Rydberg blockade on an 18-site patch of the honeycomb lattice, at detuning Δ = 2

18 atoms sit on a triangular grid of spacing 1 (dots are empty):
   .   1   2   .
 .   3   .   4   5
   .   6   7   .
 8   9   .  10  11
   .  12  13   .
 .  14   .  15  16
   .  17  18   .
A radius of 1.3 blockades 20 pairs: 1–2, 1–3, 2–4, 3–6, 4–5, 4–7, 6–7, 6–9, 7–10, 8–9, 9–12, 10–11, 10–13, 12–13, 12–14, 13–15, 14–17, 15–16, 15–18, 17–18. No such pair may be doubly excited. In units of half the Rabi frequency, H = −Σ σˣᵢ − Δk on the allowed configurations, where k counts excited atoms and Δ = 2. Bound the lowest energy E₀.

Bounds, including those on Hψ/ψ, ⟨k⟩ and the cliques' levels, are rounded outwards (lower ones down, upper ones up). Widths come from the printed bounds.

Keeping the blockade only inside the cliques {1,2}, {3}, {4,5}, {6,7}, {8,9}, {10,11}, {12,13}, {14}, {15,16}, {17,18} enlarges the space, which can only lower the energy. Each clique is then a superatom whose drive grows as √size, with lowest level −(2 + √(4 + 4×2))/2 > −2.733 and −(2 + √(4 + 4×1))/2 > −2.415, so E₀ ≥ −8×2.733 − 2×2.415 = −26.694.

Off-diagonal elements are ≤ 0, so E₀ ≥ min Hψ/ψ for any ψ > 0 (Barta). The N(k) configurations with k excitations leave at most F(k) atoms free to be excited. Take ψ = 1.5ᵏ. Then Hψ/ψ (last column) is lowest for an excited set that leaves the most free:
k | N | such a set | its free atoms | F | −k/1.5 − 2k − 1.5F ≥
0 | 1 | {} | {1…18} | 18 | −27
1 | 18 | {5} | {1,2,3,6…18} | 16 | −26.67
2 | 133 | {2,5} | {3,6…18} | 14 | −26.34
3 | 526 | {2,3,5} | {7…18} | 12 | −26
4 | 1218 | {2,3,5,7} | {8,9,11…18} | 10 | −25.67
5 | 1700 | {2,3,5,7,11} | {8,9,12…18} | 9 | −26.84
6 | 1426 | {2,3,5,7,8,11} | {12…18} | 7 | −26.5
7 | 703 | {2,3,5,7,8,11,16} | {12,13,14,17,18} | 5 | −26.17
8 | 197 | {2,3,5,7,8,11,13,16} | {14,17,18} | 3 | −25.84
9 | 29 | {2,3,5,7,11,13,14,16,18} | {8,9} | 2 | −27
10 | 2 | {2,3,5,7,8,11,13,14,16,18} | {} | 0 | −26.67
So this ψ gives E₀ ≥ −27.00. From above, ψ = 3ᵏ weights the rows by N×9ᵏ, mostly k = 6 (2.5%), k = 7 (10.9%), k = 8 (27.4%), k = 9 (36.3%) and k = 10 (22.6%). The unrounded weights give ⟨k⟩ ≥ 8.645, so E₀ ≤ −(2 + 2/3)⟨k⟩ ≤ −23.05.

Now let ψ be any function of k. Barta gives E₀ ≥ −26.39 if every ratio r(k) = ψ(k+1)/ψ(k) has F(k)r(k) ≤ 26.39 − 2k − k/r(k−1). Rounding each down:
  r(0) = 26.39/18 → 1.466
  r(1) = (26.39 − 2 − 1/1.466)/16 → 1.481
  r(2) = (26.39 − 4 − 2/1.481)/14 → 1.502
  r(3) = (26.39 − 6 − 3/1.502)/12 → 1.532
  r(4) = (26.39 − 8 − 4/1.532)/10 → 1.577
  r(5) = (26.39 − 10 − 5/1.577)/9 → 1.468
  r(6) = (26.39 − 12 − 6/1.468)/7 → 1.471
  r(7) = (26.39 − 14 − 7/1.471)/5 → 1.526
  r(8) = (26.39 − 16 − 8/1.526)/3 → 1.715
  r(9) = (26.39 − 18 − 9/1.715)/2 → 1.571
and finally 26.39 − 20 − 10/1.571 ≈ 0.025 ≥ 0. This is a tridiagonal eigenproblem with squared off-diagonals (k+1)F(k) = 18, 32, 42, 48, 50, 54, 49, 40, 27, 20. Rayleigh's upper bound replaces F(k) by its mean (k+1)N(k+1)/N(k), giving 18, 2²×133/18 ≈ 29.6, 3²×526/133 ≈ 35.6, 4²×1218/526 ≈ 37.0, 5²×1700/1218 ≈ 34.9, 6²×1426/1700 ≈ 30.2, 7²×703/1426 ≈ 24.2, 8²×197/703 ≈ 17.9, 9²×29/197 ≈ 11.9, 10²×2/29 ≈ 6.90.

Or each excited atom brings its own factor:
atoms | neighbours | factor | true occupation ≈
5, 16 | 5: {4} | 1.9 | 0.85
8 | 8: {9} | 1.37 | 0.40
11 | 11: {10} | 1.9 | 0.85
1, 17 | 1: {2,3} | 0.8 | 0.004
2, 18 | 2: {1,4} | 1.9 | 0.84
3, 14 | 3: {1,6} | 1.9 | 0.84
4, 15 | 4: {2,5,7} | 0.8 | 0.0002
6, 12 | 6: {3,7,9} | 0.8 | 0.002
7, 13 | 7: {4,6,10} | 1.9 | 0.85
9 | 9: {6,8,12} | 1.37 | 0.38
10 | 10: {7,11,13} | 0.8 | 0.0001
Of the 5953 configurations, none is worse than the first of these three:
  {1,4,6,8,10,12,15,17} excited, none free: −16 − 7/0.8 − 1/1.37 ≥ −25.480
  {2,3,5,7,11,13,14,16,18} excited, {8,9} free: −18 − 9/1.9 − 2×1.37 ≥ −25.477
  {2,3,5,7,9,11,13,14,16,18} excited, none free: −20 − 9/1.9 − 1/1.37 ≥ −25.467
So E₀ ≥ −25.480, against −27.00 with one factor.

Barta's and Rayleigh's bounds, each optimized separately, with parameters counted after symmetry and widths relative to the 4.488 that driving provably gains below −20:
  ψ(k), from the two tridiagonal eigenvalues (10 parameters): [−26.3850, −23.0916], 73%
  a factor per excited atom (11 parameters, 0.1 s): [−25.4635, −24.4862], 22%
  × a function of k (20 parameters, 0.1 s): [−25.1250, −24.4864], 14%
  × a factor per free atom (28 parameters, 2 s): [−24.5196, −24.4879], 0.71%
  × pair factors at distance 2 in the blockade graph (41 parameters, 3 s): [−24.5018, −24.4879], 0.31%
  eigenvector (all 5953 configurations): [−24.4881, −24.4880]

Elsewhere ψ(k) gives [−4.05, −3.85] at Δ = −4, [−13.15, −10.85] at Δ = 0 and [−200.99, −200.34] at Δ = 20. For large Δ the ends approach −10Δ − 20/Δ and −10Δ − 6.90/Δ.